Spin-polarized electrons in a Landau level at ν = 3/5 with V₁ and V₃ repulsion: bounds in the thermodynamic limit

Spin-polarized electrons are restricted to a Landau level of the infinite plane, at filling ν = 3/5. Pairs of relative angular momentum m have the energies V₁ = 1 and V₃ = 0.5, and the others none. The magnetic length is 1. Bound e, the least energy per particle of a translation-invariant state.

Bounds are rounded outwards (lower ones down, upper ones up). Gaps come from the printed numbers.

Uniform Hartree–Fock has e₀ = 2ν Σ V_m = 1.8. Fourier components b_G of the local filling add Σ b_G² U(G)/(2ν), where U = 4 Σ V_m L_m(G²) exp(−G²/2) = (6 − 10 G² + 3 G⁴ − (1/3) G⁶) exp(−G²/2). These periodic states (the crystals are triangular), averaged over translations, bound e from above. Each shows its first shells with |b_G| > 0.002, with U at the unrounded G, and r collects the other shells and the rounding.
Stripes of wave number 1.35, G ≈ 1.35, 2.70, 4.05: e₀ + (5/6)·[2·0.303²·(−1.720) + 2·0.094²·(−0.956) + 2·0.062²·(−0.225) + r] ≤ 1.522, with r ≈ 0.0007.
Hole crystal, G ≈ 1.70, 2.95, 3.41: e₀ + (5/6)·[6·0.193²·(−1.383) + 6·0.048²·(−0.948) + 6·0.018²·(−0.685) + r] ≤ 1.530, with r ≈ −0.0006.
Two-hole bubbles, G ≈ 1.20, 2.09, 2.41: e₀ + (5/6)·[6·0.177²·(−1.555) + 6·0.012²·(−0.928) + 6·0.042²·(−0.887) + r] ≤ 1.524, with r ≈ −0.029.
Three-hole bubbles, G ≈ 0.98, 1.70, 1.97: e₀ + (5/6)·[6·0.174²·(−0.720) + 6·0.019²·(−1.383) + 6·0.047²·(−1.024) + r] ≤ 1.659, with r ≈ −0.022.

The pair projector on m has the Fourier transform 4π L_m(q²) exp(−q²/2), with Laguerre's L_m. A positive-definite interaction costs at least its Hartree energy less its self-energy, which for that projector is ν − (−1)^m per particle. Pairs with even m don't occur, so their energies can be changed freely, and the others can be lowered. So use any pair energies w_m with w_m ≤ V_m for odd m and P(x) = Σ w_m L_m(x) ≥ 0 for x = q² ≥ 0. As hole pairs can't be negative, the number of pairs per particle at each odd m is also at least 2(2ν − 1)/ν = 2/3. Then e ≥ 1 − (2/5) Σ_even w_m + (14/15) Σ_odd w_m.
With w₀, …, w₄ = 1.85, 1, 0.715, 0.372, 0.186, Σ w_m L_m(x) = 4.123 − 4.29 x + 2.947 x²/2! − 1.116 x³/3! + 0.186 x⁴/4!. An exact root count shows P ≥ 0, with local minima of 0.00022 at q ≈ 1.55 and 0.00022 at q ≈ 3.10. So e ≥ 1 + (−2/5)·2.751 + (14/15)·1.372 ≥ 1.180.

The table gives the best such bound, with w_m to six places, as more m are used. It also describes the dual optimum (uncertified): the rings where P = 0, which carry all its structure factor, and its pairs per particle in each channel, which would be 6/5 without correlations.
m ≤ | e ≥ | gap | first rings, q | pairs, m = 1, 3, … | time
0 | 1.000 | 188% | – | – | 8 ms
2 | 1.000 | 188% | – | – | 0.1 s
4 | 1.180 | 123% | 1.55, 3.10 | 0.85, 0.67 | 0.5 s
6 | 1.180 | 123% | 1.55, 3.10 | 0.85, 0.67, 2.75 | 0.5 s
8 | 1.180 | 123% | 1.55, 3.10 | 0.85, 0.67, 2.75, 0.97 | 0.5 s
12 | 1.206 | 114% | 1.51, 2.77, 3.26 | 0.87, 0.67, 2.49, 1.01 | 0.5 s
20 | 1.213 | 111% | 1.50, 2.83, 3.36 | 0.88, 0.67, 2.40, 1.19 | 0.6 s
32 | 1.216 | 110% | 1.50, 2.77, 3.12 | 0.88, 0.67, 2.38, 1.22 | 1 s
So 1.216 ≤ e ≤ 1.522, with the lower bound from the row m ≤ 32, whose own certificate isn't printed. Gaps are shares of e₀ − 1.522 = 0.278, and include the trial state's error.

Other fillings, with m ≤ 20:
ν | e ≥ | e ≤ | best state tried
1/6 | 0.000 | 0 | Laughlin 1/5 with quasiholes
1/4 | 0.000 | 0.166 | electron crystal
1/3 | 0.062 | 0.492 | electron crystal
2/5 | 0.320 | 0.783 | stripes of wave number 1.35
1/2 | 0.744 | 1.139 | two-electron bubbles